Two unequal rooms joined by two doors

The hard box 0 < x < 13, 0 < y < 6 has a thin hard wall at x = 7, open for 0 < y < 1 and 5 < y < 6. Bound the lowest levels of the continuum −∇².

Bounds, including those on the lowest level's shift, are rounded outwards (lower ones down, upper ones up). Gaps, percentages and the shift come from the printed numbers.

Without the wall, the first levels are 205π²/6084 = 0.3326 and 313π²/6084 = 0.5078. With the doors shut, the first is 85π²/1764 = 0.47557618. At energy E, the mode sin qy with q = mπ/6 has κ = √(q² − E), and with unit value at the wall and zero at both ends, its slope drops there by D = κ(coth 7κ + coth 6κ).

Weinstein's method lowers the levels by relaxing ψ = 0 on the wall to the single condition ∫gψ dy = 0. Take g = 5 on (1, 1.25), 6 on (1.25, 4.75) and 5 on (4.75, 5), so that G = ∫g sin qy dy = [5 cos(q) + cos(5q/4) − cos(19q/4) − 5 cos(5q)]/q. At E = 0.474:

m | κ | D | G | G²/D ≤
1 | 0.4470395i | −37.20 | 19.570 | −10.29
3 | 1.412 | 2.824 | −0.487 | 0.09
5 | 2.526 | 5.052 | −4.065 | 3.28
7 | 3.600 | 7.200 | −2.434 | 0.83
9 | 4.662 | 9.324 | 0.392 | 0.02
11 | 5.718 | 11.44 | 1.715 | 0.26
13 | 6.772 | 13.54 | 1.093 | 0.09
15 | 7.824 | 15.65 | −0.235 | 0.01
17 | 8.875 | 17.75 | −0.944 | 0.06
19 | 9.925 | 19.85 | −0.671 | 0.03

The modes that the table skips have G = 0. The later terms add at most 0.09, for a total of at most −5.53. A negative total means that the constraint removes the one level below E, so λ₁ ≥ 0.474. From above, let ψ solve −∇²ψ = Eψ in each room. Across the doors it is piecewise linear, with 0 at the ends and 1 at 0.5 and 1 at 5.5. Its transform is F = [4 sin(q/2) − 2 sin(q) − 2 sin(5q) + 4 sin(11q/2)]/q². At E = 0.4753:

m | κ | D | F | F²D ≤
1 | 0.4484912i | −209.1 | 0.2573 | −13.84
3 | 1.4114 | 2.823 | 0.671 | 1.28
5 | 2.5256 | 5.051 | 0.8356 | 3.53
7 | 3.600 | 7.200 | 0.724 | 3.78
9 | 4.6617 | 9.323 | 0.435 | 1.77
11 | 5.718 | 11.44 | 0.123 | 0.18
13 | 6.772 | 13.54 | −0.088 | 0.11
15 | 7.824 | 15.65 | −0.157 | 0.39
17 | 8.874 | 17.75 | −0.123 | 0.27
19 | 9.924 | 19.85 | −0.058 | 0.07

The modes that the table skips have F = 0. The later terms add at most 0.23, for a total of at most −2.23. This has the sign of ∫|∇ψ|² − Eψ², so λ₁ ≤ 0.4753. With several functions of each kind the sums become matrices, whose negative eigenvalues count the levels. The first row below starts afresh, with a constant g on each piece of wall and a single hat function in each door, and later rows subdivide these, most finely near the wall's tips.

functions g, ψ | λ₁ | λ₂ | λ₃ | λ₄ | λ₁'s gap/shift | time
1, 2 | 0.47484 to 0.47525 | 0.5471 to 0.5478 | 1.076 to 1.079 | 1.15 to 1.30 | 79% | 0.1 s
6, 4 | 0.47495 to 0.47514 | 0.5473 to 0.5477 | 1.077 to 1.078 | 1.295 to 1.297 | 37% | 0.1 s
12, 10 | 0.475036 to 0.475075 | 0.5474 to 0.5476 | 1.077 to 1.078 | 1.295 to 1.297 | 7.5% | 0.2 s
22, 24 | 0.4750545 to 0.4750589 | 0.5474 to 0.5475 | 1.077 to 1.078 | 1.295 to 1.297 | 0.85% | 0.3 s

The shift of λ₁ from the shut room is 0.0005172 to 0.0005217, and the table divides by the first. That is 0.4% of what removing the wall would give, with 33% of it open.